Lowest level of a polyomino of 19 squares with free and repulsive walls

· · · A · ·
· · · B · ·
· · · C D E
· F G H I J
K L M N O P
Q · · R S ·

In the union of these 19 unit squares, a particle has the energy ∫|∇ψ|² + ∮αψ², so that ∂ψ/∂n + αψ = 0 on the boundary. Here α = 2 along the bottom of Q, the top of A and the top of DE; and α = 0 (free, or Neumann) on every other wall. Bound the lowest eigenvalue λ, in the continuum. How does λ respond to a change of one wall?

Bounds are rounded outwards (lower ones down, upper ones up). Gaps come from the printed bounds.

A constant ψ gives λ ≤ (2×4)/19 = 8/19. Along a straight run of squares, the energy per unit probability is at least the lowest level of an interval with the same length and end coefficients.

direction | runs | length | α at the ends | level ≥
along x | A, B, Q | 1 | 0, 0 | 0
along x | CDE | 3 | 0, 0 | 0
along x | FGHIJ | 5 | 0, 0 | 0
along x | KLMNOP | 6 | 0, 0 | 0
along x | RS | 2 | 0, 0 | 0
along y | ABCHNR | 6 | 0, 2 | 0.0584
along y | DIOS | 4 | 0, 2 | 0.1221
along y | EJP | 3 | 0, 2 | 0.2023
along y | FL, GM | 2 | 0, 0 | 0
along y | KQ | 2 | 0, 2 | 0.3997

No square's two runs are cheaper than F's, so slicing gives only λ ≥ 0.

From above, try a piecewise bilinear ψ with these corner values:

 ·  ·  ·  2  2  ·  ·
 ·  ·  ·  5  5  ·  ·
 ·  ·  ·  9  7  4  4
 · 17 17 14 12 11 10
13 15 17 17 16 16 15
10 12 17 19 19 18 17
 4  4  · 20 20 20  ·

Summed over A to S, ∫|∇ψ|² = (54 + 64 + 174 + 244 + 256 + 16 + 36 + 88 + 124 + 156 + 78 + 96 + 16 + 40 + 40 + 30 + 304 + 6 + 16)/6 = 919/3 and ∫ψ² = (468 + 1552 + 4056 + 2722 + 2020 + 9808 + 9522 + 7876 + 6868 + 6162 + 5664 + 8418 + 11032 + 11362 + 10732 + 9816 + 2176 + 13692 + 13348)/36 = 68647/18. The integral of ψ² is 67 where α = 2. So λ ≤ 7926/68647 ≤ 0.1155.

Hersch's method gives each shared edge its own number p, and adds p∫ψ² over that edge to the energy on one side and −p∫ψ² on the other, which changes nothing in total. Each square then separates into intervals with these Robin coefficients at their ends (α at walls), and λ is at least the lowest square's level. The table gives each interval's two coefficients and its ground state, with rounded constants and coordinates measured within the square, and adds up the exact levels, each rounded down.

square | x ends: ground state | y ends: ground state | level ≥
A | (0, 0): 1 | (−0.615, 2): sin(0.325(1−y) + 0.16) | 0.1058
B | (0, 0): 1 | (−0.309, 0.615): sin(0.324(1−y) + 0.49) | 0.1051
C | (0, 0.367): cos(0.571x) | (−0.4, 0.309): cosh(0.470(1−y) + 0.79) | 0.3261 − 0.2213 = 0.1048
D | (−0.367, 0.104): cosh(0.574(1−x) + 0.18) | (−0.444, 2): sin(0.660(1−y) + 0.32) | −0.3295 + 0.4353 = 0.1058
E | (−0.104, 0): cosh(0.328(1−x)) | (−0.561, 2): sin(0.462(1−y) + 0.23) | −0.1078 + 0.2132 = 0.1054
F | (0, −0.013): cosh(0.114x) | (0.124, 0): cos(0.345(1−y)) | −0.0131 + 0.1190 = 0.1059
G | (0.013, 0.154): cos(0.400x − 0.032) | (−0.054, 0): cosh(0.234(1−y)) | 0.1599 − 0.0550 = 0.1049
H | (−0.154, 0.092): cosh(0.279(1−x) + 0.34) | (−0.144, 0.4): cos(0.427y + 0.33) | −0.0778 + 0.1826 = 0.1048
I | (−0.092, 0.081): cosh(0.136(1−x) + 0.69) | (−0.215, 0.444): cos(0.352y + 0.55) | −0.0186 + 0.1239 = 0.1053
J | (−0.081, 0): cosh(0.289(1−x)) | (−0.225, 0.561): cos(0.434y + 0.48) | −0.0833 + 0.1884 = 0.1051
K | (0, −0.356): cosh(0.634x) | (0.615, 0): cos(0.712(1−y)) | −0.4026 + 0.5073 = 0.1047
L | (0.356, −0.073): cos(0.484x − 0.63) | (0, −0.124): cosh(0.360y) | 0.2345 − 0.1293 = 0.1052
M | (0.073, −0.019): cos(0.227x − 0.31) | (0, 0.054): cos(0.230y) | 0.0516 + 0.0530 = 0.1046
N | (0.019, 0.048): cos(0.258x − 0.074) | (−0.091, 0.144): cos(0.198y + 0.43) | 0.0664 + 0.0392 = 0.1056
O | (−0.048, 0.1): cos(0.215x + 0.22) | (−0.127, 0.215): cos(0.243y + 0.48) | 0.0463 + 0.0589 = 0.1052
P | (−0.1, 0): cosh(0.322(1−x)) | (0, 0.225): cos(0.457y) | −0.1035 + 0.2090 = 0.1055
Q | (0, 0): 1 | (2, −0.615): sin(0.325y + 0.16) | 0.1058
R | (0, 0.017): cos(0.130x) | (0, 0.091): cos(0.297y) | 0.0169 + 0.0883 = 0.1052
S | (−0.017, 0): cosh(0.131(1−x)) | (0, 0.127): cos(0.349y) | −0.0171 + 0.1218 = 0.1047

Hence λ ≥ 0.1046, set by M. Subdividing tightens this. Each row below uses the optimal p on its grid for the lower bound, and Rayleigh–Ritz with piecewise biquadratic functions for the upper one. Graded parts grow as 1:3:5:… from both ends.

parts per side | numbers p | functions | lower | upper | gap/upper | time
1 | 25 | 103 | 0.1052 | 0.1097 | 4.1% | 6 ms
2 equal | 126 | 357 | 0.1071 | 0.1092 | 1.9% | 10 ms
4 graded | 556 | 1321 | 0.10830 | 0.10888 | 0.53% | 40 ms
8 graded | 2328 | 5073 | 0.10867 | 0.10883 | 0.15% | 0.1 s
16 graded | 9520 | 19873 | 0.108779 | 0.108819 | 0.037% | 0.7 s

With a single wall changed, the same two methods give these enclosures of λ, for seven of the 16 walls.

wall | α | lower | upper
top of DE | 2 → 0 | 0.03906 | 0.03910
bottom of Q | 2 → 0 | 0.06211 | 0.06216
top of A | 2 → 0 | 0.09363 | 0.09376
right of Q | 0 → ∞ | 0.1337 | 0.1355
right of EJP | 0 → ∞ | 0.1798 | 0.1800
left of KQ | 0 → ∞ | 0.1367 | 0.1370
right of S | 0 → ∞ | 0.2065 | 0.2086